Moment hierarchy for a compass-type model on the kagome lattice with centred hexagons, K = (1, 1)

Spins 1/2 with Pauli matrices σ = (X, Y, Z) sit on the infinite kagome lattice with centred hexagons. Its 2D cell has four sites (A1 to A3, B), and A2(0,1) is A2 shifted by (0,1) cells. Each cell's twelve bonds form two symmetry classes:
class 1, K₁ = 1: x-bonds A1–A2, A1–A2(0,1), A1–A3, A1–A3(−1,1), A2–A3, A2–A3(−1,0) (making a connected net)
class 2, K₂ = 1: y-bonds A1–B, A2–B(−1,0), A3–B(0,−1); z-bonds A1–B(−1,0), A2–B(0,−1), A3–B (spokes, making a connected net)
H = Σ K σᵞᵢσᵞⱼ counts each bond once. Here γ is the bond's own axis. Bound the ground-state energy per site, e.

Bounds and proved ranges are rounded outwards (lower ends down, upper ends up). Gaps and percentages come from the printed numbers.

Let k₁, k₂ be the means of ⟨σᵞσᵞ⟩ over each class. Then e = 1.5 k₁ + 1.5 k₂. A symmetry that permutes the bonds' axes permutes X, Y and Z with them, by a rotation that includes time reversal if the permutation is odd. Squares give a first bound. Products are symmetrized, so that anticommuting strings cancel, and a string outside H is bounded by ±1.
Call A1 site 0 and A2, A3, A2(0,1), A3(−1,1), B, B(−1,0) sites 1 to 6, with T₁ = X₀X₁+X₀X₂+X₀X₃+X₀X₄ and T₂ = Y₀Y₅+Z₀Z₆. For V = 1.99 + 0.45 T₁ + T₂,
  0 ≤ V² = 3.9601 + 1.791 T₁ + 3.98 T₂ + 0.2025 T₁² + 0.9 T₁T₂ + T₂².
On average T₁ = 4k₁, T₂ = 2k₂, T₁² ≤ 12 + 4k₁, T₁T₂ = 0 and T₂² = 2, so 7.974 k₁ + 7.96 k₂ ≥ −8.3901.
Multiplying by 0.1881 gives e ≥ −1.57818 + R, with the remainder R = 0.0001 k₁ + 0.00273 k₂ (rounded away from zero). Since k₁ ≥ −1 and k₂ ≥ −1, R ≥ −0.00283. So e ≥ −1.5811.

Any state bounds e from above. These repeat a unit along the given cell vectors, perhaps with commuting or disjoint gates on top, so that interval arithmetic can evaluate them on the infinite lattice.
optimized unit | repeated by | e ≤
eight unentangled spins | (1,0) (1,−2) | −0.9181
eight spins with 24 commuting gates exp(−iθSᶻSᶻ), one a bond, in local axes | (1,0) (1,−2) | −1.0280
one 12-site cluster | (1,1) (1,−2) | −1.0427
one 16-site cluster joined by three 4-site gates | (2,−2) (1,1) | −1.0742

The matrix ⟨P†Q⟩ over any list of operators is positive semidefinite in every state. A ground state averaged over symmetries keeps its energy, so entries can be equated under translations and 12 point operations, and many vanish or coincide by spin symmetries and time reversal. Optimizing over the remaining entries, or moments, is a semidefinite program, whose dual certificate is verified in interval arithmetic. Lists are centred on A1 and B, with 1 included, and reach is the sum of an operator's sites' distances from the centre, in bonds. For example, with A1, A2, B, B(−1,0) as sites 0 to 3, the matrix's real part includes
P \ Q | X₀ | X₁ | iY₀Z₃ | iZ₀Y₂
X₀ | 1 | k₁ | −k₂ | k₂
X₁ | k₁ | 1 | 0 | 0
iY₀Z₃ | −k₂ | 0 | 1 | 0
iZ₀Y₂ | k₂ | 0 | 0 | 1

rung | operators added (how many at each centre) | moments | e ≥ | relative gap to −1.0742 | uncertified k₁, k₂ | seconds
1 | X, Y, Z to reach 1 (21+21); H's own bond strings to reach 1 (6+6) | 7 | −1.3667 | 27% | −0.32, −0.59 | <0.1
2 | X, Y, Z to reach 3 (111+111); H's own bond strings to reach 5 (72+72) | 179 | −1.3667 | 27% | −0.32, −0.59 | 0.2
3 | other Pauli strings on bonds to reach 4 (336+336) | 489 | −1.2728 | 18% | −0.31, −0.54 | 0.5
4 | products of spins two steps apart to reach 2 (189+189) | 1107 | −1.2521 | 17% | −0.30, −0.53 | 2
5 | three-spin products to reach 2 (405+405) | 1332 | −1.2067 | 12% | −0.28, −0.52 | 3
6 | H's own bond strings to reach 6 (90+90); other Pauli strings on bonds to reach 6 (720+720); products of spins two steps apart to reach 3 (405+405); three-spin products to reach 3 (1053+1053) | 4339 | −1.1866 | 10% | −0.28, −0.52 | 29
Three-spin products live on connected triples.

Starting from rung 5's −1.2067, each group of operators is either dropped or extended by one shell, and the extensions' gains were used to choose rung 6:
operators | e ≥ if dropped | next reach (how many) | moments | e ≥ if extended
X, Y, Z | −1.2125 | 4 (183+183) | 1884 | −1.2065
H's own bond strings | −1.2137 | 6 (90+90) | 1420 | −1.2061
other Pauli strings on bonds | −1.2131 | 5 (576+576) | 1971 | −1.2029
products of spins two steps apart | −1.2127 | 3 (405+405) | 2018 | −1.2023
three-spin products | −1.2521 | 3 (1053+1053) | 2432 | −1.1968
Dropping three-spin products costs most, 0.0454 or 34% of that rung's gap. Of the extensions that were run, that of three-spin products gains most, 0.0099 or 7.5% of that rung's gap. Adding other Pauli strings on bonds gained 0.0939 at first, but only 0.0064 of that is lost by dropping them now.

Rung 6 raises the −1.5811 worked out above to −1.1866, with a separate certificate that isn't printed. So −1.1866 ≤ e ≤ −1.0742, which is 0.1561 to 0.2685 below the unentangled state's −0.9181. Diagonalizing 16 sites with periods (2,−2) (1,1) gives an uncertified −1.1266. Minimizing and maximizing a mean under rung 5 and e ≤ −1.0742 bounds it too.
symmetry-averaged mean | rung 6, uncertified | best trial state | proved range
k₁ | −0.275 | −0.242 | −0.334 to −0.125
k₂ | −0.516 | −0.474 | −0.591 to −0.382

At other values of K₂, rung 5 and a state with commuting gates, its repeating unit and angles chosen afresh for each row, give these bounds, beside the rung's uncertified means:
K₂ | e ≥ | e ≤ | relative gap | k₁ | k₂
0.25 | −0.6550 | −0.6048 | 8.3% | −0.33 | −0.44
0.5 | −0.8286 | −0.7342 | 13% | −0.31 | −0.48
0.75 | −1.0139 | −0.8770 | 16% | −0.30 | −0.51
1.25 | −1.4049 | −1.2345 | 14% | −0.27 | −0.53
1.5 | −1.6070 | −1.4261 | 13% | −0.26 | −0.54
2 | −2.0203 | −1.8184 | 11% | −0.23 | −0.56